The dipole moment μ_y of 2-azabutadiene from density matrices under an energy cap

2-Azabutadiene, C₃H₅N, is the planar all-trans zigzag CH₂–N–CH–CH₂, numbered 1 to 4 in that order. Its chain bonds lie in the yz plane at ±30° to +y, with the even atoms towards +z, and all its angles are 120°. It has C1–N2 = 1.27, N2–C3 = 1.39, C3–C4 = 1.34 and C–H = 1.09 Å. Ĥ is the Coulomb Hamiltonian of 4 π electrons (26 more are frozen) in 4 orbitals: π₁² π₂² of Hartree–Fock (RHF) in cc-pVDZ, and the 2 virtual π combinations closest to the STO-3G space. Its rounded integrals define a finite-basis problem, not the continuum one. Energies are in mEh, with totals counted from E(RHF) = −170.925 Eh. The Fock levels are π₁ −501 (45% on N2), π₂ −339 (42% on C4), π₃ 204 (40% on C1) and π₄ 364 (37% on C3). Percentages are uncertified weights of orbitals on atoms and, below, of vectors in excitations i → a of the RHF determinant (only the largest are listed).

ψ is the lowest of 20 ¹A′ states (in Cs), and A is the dipole moment μ_y, Σqy over all charges q, about the centre of nuclear charge (in D). Operators are projected on these states. Enclose ⟨A⟩ in ψ by semidefinite programs over the 86 elements of the one- and two-electron density matrices, given the electron number N, the spin S and an upper bound U on the energy. Bounds are rounded outwards. Widths are taken from the printed bounds; other table entries, intermediate steps and diagnostics use unrounded values.

The one-electron matrix of A has the rounded eigenvalues −8.34, −2.94, 3.05, 8.2, and the frozen electrons add 0.23. Filling the unrounded ones from either end with 2 pairs gives A₋ = −22.4 ≤ A ≤ A₊ = 22.8. Shell by shell, RHF gives 0.230 (frozen electrons) + 2×2.099 (π₁) − 2×2.479 (π₂) ≈ −0.53. Every state has ⟨O†O⟩ ≥ 0 for O ~ aa (D), a†a† (Q) and a†a (G), and ⟨O†O + OO†⟩ ≥ 0 for aaa (T1) and a†aa (T2). For O ~ a†a that keep its spin and spatial symmetry, the eigenstate ψ also obeys 6 Brillouin equations ⟨[Ĥ, O]⟩ = 0 (B) and, being the lowest, stability, ⟨[O†, [Ĥ, O]]⟩ ≥ 0 (St). So ⟨A⟩ lies between the extremes of A over all density matrices that pass these tests and have ⟨Ĥ⟩ ≤ U; no gap is needed. With U = −55.16, from full CI, verified dual solutions give these intervals, whose widths are in units of 0.187, the distance from RHF's −0.529 to the uncertified true −0.342:
conditions | largest block | seconds | energy ≥ | ⟨A⟩ | width
D and occupations ≤ 2 | 10 | 0.092 | −498 | [−13.6, 12.7] | 140
DQ | 10 | 0.097 | −76 | [−2.6, 2.0] | 25
DQG | 16 | 0.17 | −56.8 | [−1.0, 0.3] | 7.0
DQG + B | 16 | 0.17 | −56.8 | [−0.48, −0.18] | 1.6
DQG + T1 + T2 | 64 | 0.66 | −55.167 | [−0.379, −0.305] | 0.40
DQG + T1 + T2 + B | 64 | 0.66 | −55.167 | [−0.348, −0.336] | 0.064

B removes 77% of the DQG width. It cannot raise the energy bound, since the relaxed set is closed under orbital rotations. T1 and T2 take the distance from that bound to U from 1.64 to 0.007, for which a square-root law predicts a width of 1.3×√(0.007/1.64) ≈ 0.085; it is 0.074. Keeping occupations between 0 and 2, DQG + B gives [−0.55, −0.06] without D, [−0.52, −0.12] without Q and [−0.9, 0.5] without G.

On states of this N and S, with the squares O†O sorted by O's spin, the DQG certificates read, with rounded multipliers, A + 1.0 ⪰ 0.200(U − Ĥ) + squares, whose mean in ψ includes 30% from singlet Q, 29% from singlet G and 21% from triplet G; and 0.3 − A ⪰ 0.203(U − Ĥ) + squares, whose mean in ψ includes 39% from singlet D, 32% from singlet G and 13% from triplet G. DQG's extreme one-electron density matrices (uncertified) differ most in:
element | of A | at the minimum | in ψ | at the maximum
π₂–π₃ | 4.25 | −0.056 | 0.008 | 0.080
π₁–π₃ | 0.92 | 0.0003 | 0.022 | 0.019
π₂–π₄ | 0.59 | −0.012 | 0.005 | −0.002
π₃ | 1.17 | 0.090 | 0.093 | 0.098
The minimum has |⟨[Ĥ, O]⟩| = 76 for the rotation of π₂ into π₃, and a violated doublet T2 condition, led by a†(π₂) a(π₁) a(π₃). The maximum has |⟨[Ĥ, O]⟩| = 78 for the rotation of π₂ into π₃, and a violated doublet T2 condition, led by a†(π₂) a(π₃) a(π₁).

Looser caps give these intervals, beside the extremes over genuine states under the same cap:
cap U | all ¹A′ states (uncertified) | DQG | DQG + B | DQG + B + St
none | – | [−22.4, 22.8] | [−21.6, 21.2] | [−10.5, 11.0]
0 (RHF) | [−4.1, 3.6] | [−4.3, 3.7] | [−1.6, 1.2] | [−1.6, 1.2]
−53.3 (CISD) | [−1.0, 0.3] | [−1.3, 0.6] | [−0.53, −0.11] | [−0.53, −0.11]
−55.16 (full CI) | [−0.379, −0.305] | [−1.0, 0.3] | [−0.48, −0.18] | [−0.48, −0.18]

Under the RHF and CISD caps, DQG + B gives a narrower interval than perfect knowledge of which density matrices belong to states would. With no cap, B and St leave 48% of DQG's interval, and B alone 95%. The RHF value, −0.5288, is first excluded by DQG + B, and DQG + T1 + T2 + B proves that correlation in this space raises ⟨A⟩ by 0.180 to 0.193 D. ⟨A⟩ is negative, as DQG + B is the first to prove.